55 particles with the image-screened repulsion 1/r − 1/√(r² + 1) in a periodic 2D cell

55 identical classical particles lie in a periodic cell of area 55, which is a 60° rhombus. They and their images interact by v(r) = 1/r − 1/√(r² + 1). Enclose e₀, the least value of the energy per particle e.

Bounds, including those on the frustration, are rounded outwards (lower ones down, upper ones up). Gaps come from the printed bounds.

The edges are 7.969, 7.969, and the wave exp(2πik·x) with indices (n₁ n₂) has k² = q/47.631, where q = n₁² + n₂² − n₁n₂. Take Ewald's split v = s + w with s = ∫ exp(−τr²) (1 − exp(−τ)) dτ/√(πτ) over τ > π, and let a hat denote the Fourier transform. Then e = b + ½ Σ s(r) + ½ Σ m ŵ(k). The first sum is over a particle's partners and images, averaged over particles, and the second over k ≠ 0, with m = |Σ exp(2πik·x)|²/3025. The constant is b = [ŵ(0) − w(0)]/2 = 1.64042. Both sums are nonnegative, so e₀ ≥ 1.6404.

A Bravais lattice fits if its reciprocal basis has integer indices with determinant ±55. The best found are:
basis | q | first three r (partners) | ½ Σ s | ½ Σ m ŵ | e, at most
(3 8) (8 3) | 49, 49 | 1.014 (4), 1.255 (2), 1.594 (2) | 0.02254 | 0.02108 | 1.68404
(1 7) (8 1) | 43, 57 | 0.95 (2), 1.094 (2), 1.238 (2) | 0.0247 | 0.0230 | 1.6882
(7 2) (4 9) | 39, 61 | 0.905 (2), 1.132 (2), 1.288 (2) | 0.0301 | 0.0279 | 1.6985
(4 −3) (9 7) | 37, 67 | 0.881 (2), 1.186 (2), 1.255 (2) | 0.0339 | 0.0313 | 1.7057
The best of 304 numerical descents is lower by 0.00267. A particle's nearest partners average 0.65 at 0.97–1.00, 4.62 at 1.01–1.14, 0.073 at 1.16, 0.15 at 1.19–1.20, 0.29 at 1.22–1.23 and 0.073 at 1.24, and its verified energy gives e₀ ≤ 1.68137.

Following Delsarte and Yudin, move a function g(x) = Σ g_k cos(2πk·x)/55 from the first sum to the second. Both stay nonnegative if g lies below s summed over images and g_k ≥ −ŵ(k), and the bound rises by [g₀ − g(0)]/2. Linear programs find g, and Taylor bounds on boxes prove the inequality. Gaps are relative to the 0.0410 between b and the upper bound. Unused waves have g_k = 0, so their ½ Σ m ŵ is dropped, which is listed for the best trial on the same scale. The relaxed (dual) optimum can give an unused wave an impossible m ≤ −0.002, and the first with k² < 5.5 is named.
q up to | waves | lower bound | gap | dropped | violated | seconds
16 | 60 | 1.6445 | 90% | 48% | m(5 3) = −0.22 | 0.1
31 | 120 | 1.6564 | 61% | 47% | m(6 6) = −0.26 | 0.2
52 | 198 | 1.6603 | 51% | 25% | m(9 6) = −0.019 | 0.2
103 | 378 | 1.67766 | 9.0% | under 0.1% | m(12 6) = −0.013 | 0.2
157 | 582 | 1.67808 | 8.0% | under 0.1% | m(14 11) = −0.014 | 0.6
237 | 858 | 1.67810 | 8.0% | under 0.1% | m(16 15) = −0.068 | 0.5
So 1.67810 ≤ e₀ ≤ 1.68137.

Some waves of the best certificate, with m averaged over those related by symmetry (uncertified; 0 means zero within the solvers' tolerance):
indices | number | q | k | ŵ | ŵ + g_k | m, relaxed | m, trial
(1 1) | 6 | 1 | 0.145 | 2.18 | 2.22 | 0 | 1×10⁻⁵
(2 1) | 6 | 3 | 0.251 | 1.29 | 1.32 | 0 | 1×10⁻⁵
(2 2) | 6 | 4 | 0.290 | 1.06 | 1.08 | 0 | 1×10⁻⁵
(6 5) | 12 | 31 | 0.807 | 0.0476 | 0.0273 | 0 | 0.00089
(6 6) | 6 | 36 | 0.869 | 0.0303 | 0.0121 | 0 | 0.0053
(7 4) | 12 | 37 | 0.881 | 0.0277 | 0.0110 | 0 | 0.00057
(7 5) | 12 | 39 | 0.905 | 0.0232 | 0.00747 | 0 | 0.0044
(7 6) | 12 | 43 | 0.950 | 0.0165 | 0.0029 | 0 | 0.025
(8 4) | 6 | 48 | 1.004 | 0.0108 | 0.00068 | 0 | 0.00062
(7 7) | 6 | 49 | 1.014 | 0.00991 | 0.00019 | 0 | 0.078
(8 5) | 12 | 49 | 1.014 | 0.00991 | 0.00047 | 0 | 0.0053
(8 6) | 12 | 52 | 1.045 | 0.00772 | 0 | 0.20 | 0.057
(8 7) | 12 | 57 | 1.094 | 0.00513 | 0 | 0.28 | 0.32
(9 5) | 12 | 61 | 1.132 | 0.00371 | 0 | 0.025 | 0.0015
(9 6) | 12 | 63 | 1.150 | 0.00316 | 0.00030 | 0 | 0.0091
(8 8) | 6 | 64 | 1.159 | 0.00292 | 0.00077 | 0 | 0.021
(9 7) | 12 | 67 | 1.186 | 0.00230 | 0.00085 | 0 | 0.0077
(9 8) | 12 | 73 | 1.238 | 0.00143 | 0.0017 | 0 | 0.010
(10 5) | 6 | 75 | 1.255 | 0.00123 | 0.00095 | 0 | 0.00067
(10 6) | 12 | 76 | 1.263 | 0.00113 | 0.0012 | 0 | 0.0023
Over all waves, and from unrounded values, the trial's ½ Σ (ŵ + g_k) m is 59% of the gap, with 13% from (7 6), and its pairs' s − g is the rest.

The infinite triangular crystal has e = 1.67780. This cell provably frustrates it, by between 0.00030 and 0.0036 per particle.